Weighted Anderson clusters for a spin-½ Heisenberg strip with four sites and two squares per cell

Each cell n ∈ ℤ has spins aₙ, bₙ, cₙ and dₙ of length ½ (ħ = 1), and

H = Σₙ [aₙ·bₙ + aₙ·cₙ + dₙ·aₙ₊₁ + aₙ·aₙ₊₁ + bₙ·bₙ₊₁ + cₙ·dₙ].

Bound the ground-state energy per cell, e, by sharing each coupling among its copies in a finite cluster, equally and then optimally.

Gaps and percentage ranges come from the printed, rounded bounds, and the ranges are rounded outwards (lower ends down, upper ends up).

If the translates of K add up to H, then e is at least K's lowest level. All bounds are verified and rounded outwards. On the consecutive sites a₁, b₁, c₁, d₁, a₂, b₂ (written a₁…b₂), equal shares give

K = (1/2) (a₁·b₁ + a₂·b₂) + a₁·c₁ + d₁·a₂ + a₁·a₂ + b₁·b₂ + c₁·d₁.

The sectors of K begin at −2.8364 for total spin 0 (5 multiplets), −1.991 for 1 (9), −0.683 for 2 (5) and 1.5 for 3 (1). The lowest is a root of 8λ³ + 28λ² + 14λ − 3. So e ≥ −2.837.

On b₁…b₃, equal shares give

K = (1/2) (a₂·b₂ + a₃·b₃ + d₁·a₂ + d₂·a₃ + b₁·b₂ + b₂·b₃ + c₁·d₁ + c₂·d₂) + a₂·c₂ + a₂·a₃.

The sectors of K begin at −2.533 for total spin ½ (42 multiplets), −2.057 for 3/2 (48), −1.445 for 5/2 (27), −0.566 for 7/2 (8) and 1.5 for 9/2 (1). So e ≥ −2.533.

The lowest multiplet has ⟨a₂·b₂⟩ = −0.21 and ⟨a₃·b₃⟩ = −0.31; ⟨d₁·a₂⟩ = −0.14 and ⟨d₂·a₃⟩ = −0.43; ⟨b₁·b₂⟩ = −0.477 and ⟨b₂·b₃⟩ = −0.455; ⟨c₁·d₁⟩ = −0.72 and ⟨c₂·d₂⟩ = −0.49. To first order, moving part of a positive coupling to a copy with a higher mean raises the level. Optimizing and rounding gives

K = a₂·b₂ + a₂·c₂ + d₁·a₂ + a₂·a₃ + 0.5 b₁·b₂ + 0.5 b₂·b₃ + 0.5 c₁·d₁ + 0.5 c₂·d₂.

The sectors of K begin at −2.4392 for total spin ½, −2.157 for 3/2, −1.685 for 5/2, −1.066 for 7/2 and 1.5 for 9/2. So e ≥ −2.440. This cluster's −2.437 in the table below uses the shares before rounding.

Matrix-product states of bond dimension χ give e ≤ −1.965 (χ = 2), −2.111 (χ = 4), −2.198 (χ = 8), −2.210 (χ = 16) and −2.214 (χ = 32 to 48). For 12 of the 27 clusters tried, picked by their results, the table has the lower bound with equal shares, that level's total spin, and the bound with optimized shares. A gap is the distance to −2.214 as a fraction of |e| ≈ 2.214.

cluster | spins | states | equal shares | total spin | gap | optimized | gap | time
a₁…b₂ | 6 | 64 | −2.837 | 0 | 28% | −2.837 | 28% | 0.01 s
a₁…c₂ | 7 | 128 | −2.676 | ½ | 21% | −2.659 | 20% | 0.03 s
a₁…d₂ | 8 | 256 | −2.750 | 0 | 24% | −2.658 | 20% | 0.06 s
b₁…b₃ | 9 | 512 | −2.533 | ½ | 14% | −2.437 | 10% | 0.05 s
a₁…b₃ | 10 | 1024 | −2.453 | 0 | 11% | −2.339 | 5.6% | 0.2 s
b₁…c₃ | 10 | 1024 | −2.424 | 1 | 9.5% | −2.404 | 8.6% | 0.1 s
c₁…d₃ | 10 | 1024 | −2.627 | 0 | 19% | −2.606 | 18% | 0.1 s
d₁…a₄ | 10 | 1024 | −2.572 | 0 | 16% | −2.494 | 13% | 0.1 s
a₁…c₃ | 11 | 2048 | −2.404 | ½ | 8.6% | −2.326 | 5.1% | 0.3 s
b₁…a₄ | 12 | 4096 | −2.360 | 1 | 6.6% | −2.308 | 4.2% | 0.3 s
b₁…b₄ | 13 | 8192 | −2.378 | ½ | 7.4% | −2.293 | 3.6% | 0.7 s
a₁…b₄ | 14 | 16384 | −2.390 | 0 | 7.9% | −2.283 | 3.1% | 7 s

So −2.283 ≤ e ≤ −2.214. The lower bound comes from the row a₁…b₄, whose shares are listed below. Optimized, a₁…b₃ already beats the −2.360 of twelve spins with equal shares. The cluster c₁…d₃, which cuts a₁·c₁, a₁·a₂, b₁·b₂ on the left and d₃·a₄, a₃·a₄, b₃·b₄ on the right, leaves an optimized gap of 0.392, which is 3.1 times the 0.125 of a₁…b₃, which cuts d₀·a₁, a₀·a₁, b₀·b₁ on the left and a₃·c₃, a₃·a₄, b₃·b₄ on the right.

On a₁…b₄, the rounded shares below, listed from left to right, prove e ≥ −2.283. At the optimum, some state of the lowest level gives all copies of a term one mean. The means are uncertified.

term | copies' means at equal shares | new shares | common mean at the optimum | trial state
aₙ·bₙ | −0.35, −0.27, −0.27, −0.35 | −0.01, 0.51, 0.51, −0.01 | −0.315 | −0.352
aₙ·cₙ | −0.42, −0.28, −0.37 | 0.01, 0.52, 0.47 | −0.318 | −0.306
dₙ·aₙ₊₁ | −0.37, −0.28, −0.42 | 0.47, 0.52, 0.01 | −0.318 | −0.306
aₙ·aₙ₊₁ | −0.38, −0.25, −0.38 | 0.24, 0.52, 0.24 | −0.318 | −0.283
bₙ·bₙ₊₁ | −0.54, −0.31, −0.54 | 0.25, 0.5, 0.25 | −0.427 | −0.375
cₙ·dₙ | −0.54, −0.61, −0.54 | 0.21, 0.57, 0.22 | −0.587 | −0.593

The classical energy is −1.5, so fluctuations deepen it by 47.6 to 52.2%. Linear spin-wave theory gives −2.1116, above [−2.283, −2.214].

With coupling J on cₙ·dₙ, the cluster b₁…b₃ has these rounded best shares. The upper bounds use χ ≤ 16.

J | equal-share bound | shares of aₙ·bₙ | dₙ·aₙ₊₁ | bₙ·bₙ₊₁ | cₙ·dₙ | e ≥ | e ≤
0.25 | −2.119 | 1, 0 | 1, 0 | 0.5, 0.5 | 0.1, 0.15 | −2.022 | −1.829
0.5 | −2.245 | 1, 0 | 1, 0 | 0.5, 0.5 | 0.25, 0.25 | −2.143 | −1.936
1.5 | −2.846 | 0.75, 0.25 | 0.75, 0.25 | 0.5, 0.5 | 0.5, 1 | −2.766 | −2.523
2 | −3.174 | 0.75, 0.25 | 0.75, 0.25 | 0.5, 0.5 | 0.75, 1.25 | −3.105 | −2.856